Handy–Bessis bounds for the double well 0.25x⁶ − 0.5x²

A particle on the whole line has H = ½p² + V, with V = 0.25x⁶ − 0.5x² and ħ = m = 1. V has local minima of −0.272 at x ≈ ±0.904; a local maximum of 0 at x = 0. Bound the lowest level, E₀.

Bounds, including derived ones, are rounded outwards (lower ones down, upper ones up). Widths come from the printed numbers.

The lowest state has no node, so μₜ = ∫xᵗψ dx are the moments of a positive measure. For a test function h, (H − E)h = R with
  R = −0.5h″ + (0.25x⁶ − 0.5x² − E)h.
At E = E₀, ∫Rψ dx = 0. Taking h = xᵗ for even t gives
  0.25μₜ₊₆ − 0.5μₜ₊₂ − Eμₜ − 0.5t(t − 1)μₜ₋₂ = 0
With μ₀ = 1, in terms of E, μ₂ and μ₄,
  μ₆ = 4E + 2μ₂
  μ₈ = 4 + 4Eμ₂ + 2μ₄
  μ₁₀ = 8E + 28μ₂ + 4Eμ₄
  μ₁₂ = 8 + 16E² + 16Eμ₂ + 64μ₄
  μ₁₄ = 480E + 280μ₂ + 16E²μ₂ + 16Eμ₄

Their Hankel matrix must be positive. For instance,
  μ₂μ₆ − μ₄² = 4Eμ₂ + 2μ₂² − μ₄² ≥ 0
  μ₄μ₈ − μ₆² = −16E² − 16Eμ₂ + 4μ₄ − 4μ₂² + 4Eμ₂μ₄ + 2μ₄² ≥ 0
Where that fails, some h has R > 0, which the integral above forbids at E₀. At E = −0.1,
  h = x⁴ − 10x² + 30
  h″ = 12x² − 20
  R = 0.25x¹⁰ − 2.5x⁸ + 7x⁶ + 5.1x⁴ − 22x² + 13
R is positive, with minimum 0.85 at x ≈ ±0.992. As h > 0 too, the local energy E + R/h exceeds E, and E₀ > −0.1 (Barta).
At E = 0.6,
  h = x⁶ − 20x⁴ + 150x² − 270
  h″ = 30x⁴ − 240x² + 300
  R = 0.25x¹² − 5x¹⁰ + 37x⁸ − 58.1x⁶ − 78x⁴ + 165x² + 12
R is positive, with minimum 12 at x = 0. Here h changes sign at x ≈ ±1.60. Kept only where h < 0, so that hR < 0, the test function is a trial state of energy below E, so E₀ < 0.6.
The table has the best bounds found as more moments are used, each with an exactly checked h. Diagonalization guides the search for E. The interval's width is relative to the first excitation energy, E₁ − E₀ ≈ 1.09.

moments up to | largest parity block | E₀ | width | seconds
x⁶ | 2 | ≥ −0.28 | — | 0.03
x⁸ | 3 | ≥ −0.28 | — | 0.03
x¹⁰ | 3 | ≥ −0.01 | — | 0.03
x¹² | 4 | [0.18, 0.51] | 0.30 | 0.04
x¹⁴ | 4 | [0.18, 0.308] | 0.12 | 0.04
x¹⁶ | 5 | [0.247, 0.308] | 0.056 | 0.04
x²⁰ | 6 | [0.272, 0.2824] | 0.0095 | 0.04
x²⁴ | 7 | [0.28013, 0.2823] | 0.0020 | 0.04
x²⁸ | 8 | [0.28040, 0.28067] | 2.5×10⁻⁴ | 0.05
x³² | 9 | [0.280544, 0.280574] | 2.8×10⁻⁵ | 0.06
x⁴⁰ | 11 | [0.2805645, 0.28056538] | 8.1×10⁻⁷ | 0.09

Any positive factor may multiply both the measure and the test function, which changes the recursion. With moments up to x¹⁴, and factors scaled to the diagonalized state's size:

factor | E₀ | width
exp(−0.2x²) | [0.237, 0.328] | 0.083
exp(−0.6x²) | [0.270, 0.36] | 0.083
exp(−1.5x²) | [0.245, 0.302] | 0.052
exp(−0.1x⁴) | [0.272, 0.296] | 0.022
exp(−0.3x⁴) | ≤ 0.2855 | —
exp(−0.7x⁴) | ≤ 0.39 | —

With the factor exp(−0.1x⁴),
  R = −0.5h″ + 0.4x³h′ + (0.17x⁶ + 0.1x² − E)h
  0.17μₜ₊₆ + 0.1(4t + 1)μₜ₊₂ − Eμₜ − 0.5t(t − 1)μₜ₋₂ = 0
At E = 0.26,
  h = x⁶ + 5x⁴ − 160x² + 610
  h′ = 6x⁵ + 20x³ − 320x
  h″ = 30x⁴ + 60x² − 320
  R = 0.17x¹² + 0.85x¹⁰ − 24.7x⁸ + 111.94x⁶ − 160.3x⁴ + 72.6x² + 1.4
R is positive, with minimum 1.4 at x = 0. Also h > 0, so E₀ > 0.26.
At E = 0.3,
  h = x⁶ − 60x⁴ + 1300x² − 4560
  h′ = 6x⁵ − 240x³ + 2600x
  h″ = 30x⁴ − 720x² + 2600
  R = 0.17x¹² − 10.2x¹⁰ + 223.5x⁸ − 877.5x⁶ + 1173x⁴ − 486x² + 68
R is positive, with minimum 5.9 at x ≈ ±0.544. Here h changes sign at x ≈ ±2.07, so E₀ < 0.3.

moments up to | E₀ with this factor | width | seconds
x⁶ | ≥ −0.01 | — | 0.01
x⁸ | [−0.01, 0.35] | 0.33 | 0.02
x¹⁰ | [0.239, 0.35] | 0.10 | 0.02
x¹² | [0.265, 0.298] | 0.030 | 0.03
x¹⁴ | [0.272, 0.296] | 0.022 | 0.03
x¹⁶ | [0.272, 0.2826] | 0.0097 | 0.03
x²⁰ | [0.28025, 0.28065] | 3.7×10⁻⁴ | 0.04
x²⁴ | [0.280526, 0.280579] | 4.9×10⁻⁵ | 0.04
x²⁸ | [0.2805618, 0.2805659] | 3.8×10⁻⁶ | 0.05
x³² | [0.28056486, 0.28056516] | 2.8×10⁻⁷ | 0.07

Perturbation theory about the oscillator 0.72x², whose lowest state is exp(−0.6x²), multiplies that state by 1 + h₁ + h₂ + …, with
  h₁ = (2731x² − 1250x⁴ − 400x⁶)/11520
  h₂ = (1142781665x² + 479487749x⁴ + 103280500x⁶ + 37149300x⁸ + 13320000x¹⁰ + 1440000x¹²)/2388787200
Its partial sums, of the terms as rounded, compare with the best bounds on E₀ as follows.

order | energy term | sum | (sum − nearer bound)/(E₁ − E₀)
0 and 1 | 4181/11520 ≈ 0.3629 | 0.3629 | 0.076
2 | ≈ −0.4784 | −0.1155 | −0.36
3 | ≈ 5.8123 | 5.6968 | 5.0
4 | ≈ −130.8247 | −125.1279 | −120

Let E* be the lowest level for odd states. With test functions x exp(−0.1x⁴) h,
  R = −0.5h″ + (0.4x³ − x⁻¹)h′ + (0.17x⁶ + 0.5x² − E)h
  0.17μₜ₊₆ + 0.1(4t + 5)μₜ₊₂ − Eμₜ − 0.5t(t + 1)μₜ₋₂ = 0
  μ₆ = (100E − 50μ₂)/17
  μ₈ = (300 + 100Eμ₂ − 130μ₄)/17
  μ₁₀ = (−21000E + 27500μ₂ + 1700Eμ₄)/289
At E = 1.33,
  h = x⁸ − 10x⁶ + 70x⁴ − 354x² + 795
  h′ = 8x⁷ − 60x⁵ + 280x³ − 708x
  h″ = 56x⁶ − 300x⁴ + 840x² − 708
  R = 0.17x¹⁴ − 1.7x¹² + 15.6x¹⁰ − 90.51x⁸ + 259.45x⁶ − 343.3x⁴ + 168.32x² + 4.65
R is positive, with minimum 4.1 at x ≈ ±1.23. Also h > 0, so E* > 1.33.
At E = 1.42,
  h = x⁶ − 20x⁴ + 140x² − 335
  h′ = 6x⁵ − 80x³ + 280x
  h″ = 30x⁴ − 240x² + 280
  R = 0.17x¹² − 3.4x¹⁰ + 26.7x⁸ − 100.37x⁶ + 189.4x⁴ − 166.3x² + 55.7
R is positive, with minimum 1.8 at x ≈ ±0.971. Here h changes sign at x ≈ ±2.42, so E* < 1.42.
Moments up to x³² put E* in [1.3753532, 1.37535471], and E* − E₀ in [1.09478804, 1.09478985].